How much frustration a ferromagnet on a six-coordinated trigonal net survives, J = (−1, −0.5, J₃)

Spins 1/2 sit on an infinite six-coordinated trigonal net. Its 3D cell has three sites (A1 to A3), and A2(0,−1,0) is A2 shifted by (0,−1,0) cells. Each cell's nine bonds form three symmetry classes:
class 1, J₁ = −1: A1–A2(0,−1,0), A1–A3(0,0,1), A2–A3(−1,0,0) (making chains)
class 2, J₂ = −0.5: A1–A2, A1–A3, A2–A3 (making triangles)
class 3, J₃ > 0: A1–A2(1,−1,1), A1–A3(−1,−1,1), A2–A3(−1,1,1) (making chains)
H = Σ J Sᵢ·Sⱼ counts each bond once, with ħ = 1. Bound J₃*, the largest J₃ at which the fully polarized state is a ground state.

Bounds are rounded outwards (lower ones down, upper ones up), and a tiny safety margin can shift even round values. Gaps and percentages come from the printed bounds.

Let p₁, p₂, p₃ average the singlet projector Π = 1/4 − S·S by class. A cell's energy exceeds the polarized state's by 3p₁ + 1.5 p₂ − 3J₃p₃. Three spins obey aΠ₁₂ + bΠ₂₃ ≥ Π₁₃/(1/a + 1/b) for a, b > 0, like conductances in series. The path A1–A3(0,0,1)–A2(1,0,1)–A1(1,0,1)–A2(1,−1,1) spans a class-3 bond. Sharing each ferromagnetic coupling among that path's symmetry copies gives 1/3 to each of its three class-1 bonds and 1/2 to its one class-2 bond. So J₃* ≥ 1/(3 × 3 + 2) = 1/11.

To test magnons of long wavelength, tilt the spins by small angles proportional to u = 0, 0, 1 on A1, A2, A3, growing by 2, 0 and −2 per cell along the axes. A bond's Π is then proportional to (Δu)², and by class Σ(Δu)² is 2 × 1² = 2, 2 × 1² = 2 and 2 × 3² = 18. So J₃* ≤ (2 + 0.5 × 2)/18 = 1/6 < 0.167.

A search for compact bound states of two, three or four magnons found none that beats one magnon.

Spread the coefficients of 3p₁ + 1.5 p₂ − 3J₃p₃ over a cluster to make an operator W, perhaps with added terms whose weights cancel over equivalent places. If W ≥ 0, then summing its symmetry copies shows that no state lies below the polarized one, so J₃* ≥ J₃. Here are six of 50 clusters tried with tuned weights, each the best trade-off of bound and simplicity in its size range, except V, picked as a weaker contrast:
I, a pentagon: A1, A2, A1(0,1,0), A2(1,0,1), A3(0,0,1)
II, a class-3 bond with four of its ten neighbours and two further sites: A1, A2(1,−1,1), A3(0,0,1), A3(0,−1,1), A3(0,0,2), A3(−1,−1,1), A1(0,0,1), A2(0,−1,1)
III, a hexagon with four of its 22 neighbours: A1, A2, A3(−1,0,0), A1(−1,0,0), A2(0,−1,1), A3(−1,−1,1), A3(0,0,1), A2(−1,−1,0), A1(0,0,1), A1(−1,−1,0)
IV, a hexagon with six of its 24 neighbours: A1, A2(0,−1,0), A3(−1,0,1), A1(−1,0,0), A2(0,−1,1), A3(−1,−1,1), A1(0,0,1), A2(0,0,1), A3(0,0,1), A1(−1,−1,0), A2(−1,−1,0), A3(−1,−1,0)
V, a pentagon with eight of its 19 neighbours: A1, A2, A1(0,1,0), A3(−1,0,1), A2(0,−1,0), A3(−1,0,0), A3(0,0,1), A1(−1,0,0), A2(0,0,1), A1(−1,0,−1), A2(1,0,1), A1(0,−1,0), A2(0,1,0)
VI, a hexagon with eight of its 22 neighbours: A1, A2, A3(−1,0,0), A1(−1,0,0), A2(0,−1,1), A3(−1,−1,1), A2(0,−1,0), A3(−1,0,1), A1(0,1,0), A1(−1,0,−1), A3(0,0,1), A2(−1,−1,0), A1(0,0,1), A1(−1,−1,0)
The table has the best J₃ at which a search by Newton's method certified each, to 0.001, with the number of free weights in brackets.
cluster | sites | equal weights | tuned weights | added pair terms | added four-site terms | gap relative to 0.167 | seconds
I | 5 | 0.090 | 0.090 (2) | none free | none free | 46% | <0.1
II | 8 | 0.069 | 0.094 (3) | 0.111 (5) | 0.111 (11) | 34% | 0.7
III | 10 | 0.099 | 0.108 (4) | 0.131 (7) | none free | 22% | 3
IV | 12 | 0.134 | 0.136 (1) | none free | not run | 19% | 1
V | 13 | 0.087 | 0.106 (6) | 0.143 (17) | not run | 14% | 8
VI | 14 | 0.062 | 0.115 (8) | 0.159 (25) | not run | 4.8% | 13

At J₃ = 0.13, number the sites of IV from 1 to 12 and share out these weights evenly:
Π, class 1, total 3: 1 over 1–2, 3–4, 5–6; 2 over 1–9, 2–12, 3–8, 4–11, 5–7, 6–10
Π, class 2, total 1.5: 1.5 over 7–8, 7–9, 8–9, 10–11, 10–12, 11–12
Π, class 3, total −0.39: −0.39 over 1–6, 2–3, 4–5
Interval Cholesky factorization proves W ≥ 0.0091 outside the polarized multiplet, where it vanishes, so J₃* ≥ 0.13. The table's 0.136 comes from a separate certificate at that J₃, with the weights tuned to seven decimals.

The best lower bound is the table's entry for VI with added pair terms, whose certificate isn't printed. So 0.159 ≤ J₃* ≤ 0.167. Cluster VI closes 89% of the distance from 1/11 to 0.167. No state tried beats the single magnon's 0.167, but the bounds leave room for one.